The head of the 3 ← 0 band of ²⁰⁹Bi⁸¹Br

For the ³Σ⁻ state of ²⁰⁹Bi⁸¹Br, with electron spin ignored, let ρ = r/(2.612 Å) > 0 be the scaled bond length and z = 1 − 1/ρ. At rotational quantum number J, in cm⁻¹,

H_J = 0.04236(−d²/dρ² + J(J + 1)/ρ²) + V, V = 289500z² − 419000z³ − 298000z⁴ − 779000z⁵ + 29000000z⁶.

The constant B = 0.04236 belongs to the reduced mass 58.331 u. V was fitted to CCSD(T)/def2-TZVPP energies from 2.39 to 2.93 Å (rms error 0.8 cm⁻¹ about its unrounded minimum) and made to keep a single well outside that range; the rounded numbers define H_J.

Its eigenvalues are E(v, J), v = 0, 1, …. The R branch has lines R(J) = E(3, J + 1) − E(0, J). Find a J at which they stop rising and turn back, and prove it. All claims are about this model, not about experiment.

Bounds, including derived ones, are rounded outwards (lower ones down, upper ones up). Widths come from the rounded bounds, not all of which are printed.

An uncertified grid solution has rotational constants B₀ = 0.0423004 and B₃ = 0.0419400. With m = J + 1 the lines are then near 658.06 + 0.0842404m − 0.0003604m², highest at J ≈ 115.9. The centrifugal term −4Dm³, with D = 0.04236²/289500 = 6.20×10⁻⁹, moves this to 114.49, and the grid's own lines peak at J = 114. A proof needs opposite signs for

R(114) − R(113) = E(3, 115) − E(3, 114) − E(0, 114) + E(0, 113),
R(115) − R(114) = E(3, 116) − E(3, 115) − E(0, 115) + E(0, 114).

Upper bounds alone decide neither. Sharp lower bounds up to v = 3 need a rough one on v = 4. Sturm's theorem gives V ≥ 232800(z − 0.0011)² − 2 on z < 1. This Kratzer potential has the exact levels 232800·0.9989²·(1 − g/n²) − 2, with g = 232800/0.04236 = 5495750.71 and n = v + ½ + √(g + (J + ½)²). Hence E(4, 113) ≥ 1427.3 (n = 2351.547711), E(4, 114) ≥ 1436.8 (n = 2351.596282), E(4, 115) ≥ 1446.4 (n = 2351.645278) and E(4, 116) ≥ 1456.1 (n = 2351.694700).

At J = 115, the 4 functions ρ^(2588.4 + k) exp(−2575ρ), k = 0, 1, 2, 3, have Ritz values θ = 673.77819, 892.63106, 1110.44185, 1327.25077, rounded up. The residuals (H − θᵢ)φᵢ of the Ritz vectors have the Gram matrix

G ≈ [0.4498728, −3.688602, 0.2576490, 0.3320655; −3.688602, 30.65456, −6.691593, 2.724184; 0.2576490, −6.691593, 76.65099, −15.61970; 0.3320655, 2.724184, −15.61970, 151.5193].

The distances to 1446.4 are d = 772.6218, 553.7689, 335.9582, 119.1492. Lehmann's lower bounds are the eigenvalues of the matrix form of Temple's formula,

θᵢδᵢⱼ − Gᵢⱼ/√(dᵢdⱼ) ≈ [673.77760, 0.00564, −0.00051, −0.00109; 0.00564, 892.57570, 0.01551, −0.01061; −0.00051, 0.01551, 1110.21369, 0.07807; −0.00109, −0.01061, 0.07807, 1325.97909],

namely E(0, 115) ≥ 673.77760, E(1, 115) ≥ 892.57569, E(2, 115) ≥ 1110.21366 and E(3, 115) ≥ 1325.97911.

The table's first two rows take their upper bounds from ρ^2588.4 to ρ^2591.4, times exp(−2575ρ), and each later row adds one power at either end. Widths of enclosures are relative to 2B = 0.08472, the spacing of lines near the band's origin. Bounds that are not printed are kept to 7 decimals. Lehmann's times leave out optimizing the Kratzer potential and the exponents.

lower bounds | width of E(0, 115) | width of E(3, 115) | R(114) − R(113) | R(115) − R(114) | time
Kratzer | 17200% | 91200% | [−92, 92] | [−92, 92] | 200 ms
Lehmann, 4 functions | 0.70% | 1500% | [−1.3, 1.3] | [−1.3, 1.3] | 20 ms
Lehmann, 6 functions | 0.0034% | 1480% | [−1.3, 1.3] | [−1.3, 1.3] | 30 ms
Lehmann, 8 functions | 0.00012% | 1.8% | [−0.0011, 0.0020] | [−0.0019, 0.0012] | 30 ms
Lehmann, 10 functions | 0.00012% | 0.024% | [0.000390, 0.000429] | [−0.000358, −0.000316] | 40 ms
Lehmann, 12 functions | 0.00012% | 0.0012% | [0.0004090, 0.0004112] | [−0.0003375, −0.0003353] | 50 ms

Both signs are first decided with 10 functions. The last row gives

J | E(0, J) | E(3, J + 1) | R(J)
113 | [654.4787657, 654.4787658] | [1317.411036, 1317.411037] | [662.9322702, 662.9322713]
114 | [664.0864066, 664.0864067] | [1327.019087, 1327.019088] | [662.9326803, 662.9326814]
115 | [673.7776691, 673.7776692] | [1336.7100131, 1336.7100141] | [662.9323439, 662.9323450]

So the R branch of ²⁰⁹Bi⁸¹Br turns back at J = 114, about 4.87 cm⁻¹ above the band's origin. The rigid estimate 115.9 is 2 lines too late, and the corrected one, 114.49, names the right line.

Gaps and ratios use the printed bounds unless stated. Intermediate decimals and uncertified values are each rounded from full precision, but the formula for the lines and both estimates of J use the printed constants.